Lowest level of a polyomino of 18 squares with free and hard walls

· · · · · A B C
D · · · E F G ·
H I J K L M N ·
O P Q · · · · ·
R · · · · · · ·

In the union of these 18 unit squares, a particle has the energy ∫|∇ψ|² + ∮αψ², so that ∂ψ/∂n + αψ = 0 on the boundary. Here α = ∞ (hard, ψ = 0) along the bottom of R; and α = 0 (free, or Neumann) on every other wall. Bound the lowest eigenvalue λ, in the continuum. Which shared edges matter most to the lower bound?

Bounds are rounded outwards (lower ones down, upper ones up). Gaps and losses come from the printed bounds.

Along a straight run of squares, the energy per unit probability is at least the lowest level of an interval with the same length and end coefficients.

direction | runs | length | α at the ends | level ≥
along x | ABC, EFG, OPQ | 3 | 0, 0 | 0
along x | D, R | 1 | 0, 0 | 0
along x | HIJKLMN | 7 | 0, 0 | 0
along y | AFM, BGN | 3 | 0, 0 | 0
along y | C, K | 1 | 0, 0 | 0
along y | DHOR | 4 | 0, ∞ | 0.1542
along y | EL, IP, JQ | 2 | 0, 0 | 0

No square's two runs are cheaper than A's, so slicing gives only λ ≥ 0.

From above, try a piecewise bilinear ψ with these corner values:

 ·  ·  ·  ·  · 16 17 17 17
 7  7  ·  · 15 16 16 17 17
 7  7  9 11 14 15 16 16  ·
 6  7  8 10 13 15 16 16  ·
 4  5  8  9  ·  ·  ·  ·  ·
 0  0  ·  ·  ·  ·  ·  ·  ·

Summed over A to R, ∫|∇ψ|² = (4 + 4 + 0 + 0 + 12 + 4 + 4 + 4 + 16 + 30 + 60 + 16 + 6 + 0 + 30 + 34 + 16 + 124)/6 = 182/3 and ∫ψ² = (9508 + 10102 + 10404 + 1764 + 8106 + 8932 + 9508 + 1642 + 2170 + 3264 + 5214 + 7318 + 8652 + 9216 + 1104 + 1780 + 2764 + 244)/36 = 25423/9. So λ ≤ 546/25423 ≤ 0.02148.

Hersch's method gives each shared edge its own number p, and adds p∫ψ² over that edge to the energy on one side and −p∫ψ² on the other, which changes nothing in total. Each square then separates into intervals with these Robin coefficients at their ends (α at walls), and λ is at least the lowest square's level. The table gives each interval's two coefficients and its ground state, with rounded constants and coordinates measured within the square, and adds up the exact levels, each rounded down.

square | x ends: ground state | y ends: ground state | level ≥
A | (0, −0.017): cosh(0.131x) | (0.036, 0): cos(0.189(1−y)) | −0.0171 + 0.0355 = 0.0184
B | (0.017, −0.018): cosh(0.0361x + 0.51) | (0.019, 0): cos(0.137(1−y)) | −0.0014 + 0.0188 = 0.0174
C | (0.018, 0): cos(0.134(1−x)) | (0, 0): 1 | 0.0178
D | (0, 0): 1 | (0.018, 0): cos(0.134(1−y)) | 0.0178
E | (0, −0.062): cosh(0.252x) | (0.084, 0): cos(0.286(1−y)) | −0.0634 + 0.0816 = 0.0182
F | (0.062, −0.024): cos(0.190x − 0.32) | (0.019, −0.036): cosh(0.133y + 0.14) | 0.0360 − 0.0178 = 0.0182
G | (0.024, 0): cos(0.154(1−x)) | (0.014, −0.019): cosh(0.0726y + 0.20) | 0.0238 − 0.0053 = 0.0185
H | (0, −0.139): cosh(0.382x) | (0.195, −0.018): cos(0.405y − 0.45) | −0.1457 + 0.1637 = 0.0180
I | (0.139, −0.197): cosh(0.295x + 0.51) | (0.109, 0): cos(0.324(1−y)) | −0.0871 + 0.1051 = 0.0180
J | (0.197, −0.265): cosh(0.351x + 0.64) | (0.148, 0): cos(0.375(1−y)) | −0.1230 + 0.1409 = 0.0179
K | (0.265, −0.195): sin(0.134x + 0.47) | (0, 0): 1 | 0.0179
L | (0.195, −0.072): cos(0.323x − 0.54) | (0, −0.084): cosh(0.294y) | 0.1046 − 0.0865 = 0.0181
M | (0.072, −0.032): cos(0.193x − 0.36) | (0, −0.019): cosh(0.138y) | 0.0371 − 0.0192 = 0.0179
N | (0.032, 0): cos(0.178(1−x)) | (0, −0.014): cosh(0.119y) | 0.0316 − 0.0141 = 0.0175
O | (0, −0.398): cosh(0.676x) | (0.994, −0.195): cos(0.689y − 0.96) | −0.4569 + 0.4745 = 0.0176
P | (0.398, −0.184): cos(0.362x − 0.83) | (0, −0.109): cosh(0.336y) | 0.1313 − 0.1131 = 0.0182
Q | (0.184, 0): cos(0.416(1−x)) | (0, −0.148): cosh(0.394y) | 0.1732 − 0.1556 = 0.0176
R | (0, 0): 1 | (∞, −0.994): sin(0.134y) | 0.0179

Hence λ ≥ 0.0174, set by B. Subdividing tightens this. Each row below uses the optimal p on its grid for the lower bound, and Rayleigh–Ritz with piecewise biquadratic functions for the upper one. Graded parts grow as 1:3:5:… from both ends.

parts per side | numbers p | functions | lower | upper | gap/upper | time
1 | 22 | 98 | 0.0180 | 0.0193 | 6.7% | 6 ms
2 equal | 116 | 340 | 0.01859 | 0.01909 | 2.6% | 10 ms
4 graded | 520 | 1256 | 0.01887 | 0.01901 | 0.74% | 40 ms
8 graded | 2192 | 4816 | 0.018958 | 0.018996 | 0.20% | 0.1 s
16 graded | 8992 | 18848 | 0.0189839 | 0.0189935 | 0.051% | 0.8 s

The undivided squares give 0.0180 with optimal p. Here one edge at a time is held at p = 0, a plain Neumann cut, and the others are re-optimized. At B–C, D–H, J–K, K–L or O–R that leaves only λ ≥ 0. The other cuts cost less:

edge | size of its best p | λ ≥ | loss
O–P | 0.40 | 0.0138 | 0.0042
I–J | 0.20 | 0.0158 | 0.0022
P–Q | 0.18 | 0.0162 | 0.0018
J–Q | 0.15 | 0.0165 | 0.0015
E–L | 0.08 | 0.0167 | 0.0013
H–O | 0.19 | 0.0167 | 0.0013
L–M | 0.07 | 0.0170 | 0.0010
H–I | 0.14 | 0.0172 | 0.0008
E–F | 0.06 | 0.0172 | 0.0008
I–P | 0.11 | 0.0177 | 0.0003
A–F | 0.04 | 0.0177 | 0.0003
M–N | 0.03 | 0.0178 | 0.0002
B–G or F–G | 0.02 | 0.0179 | 0.0001
A–B or F–M | 0.02 | 0.0180 | <0.0001

No other edge costs more than the last row.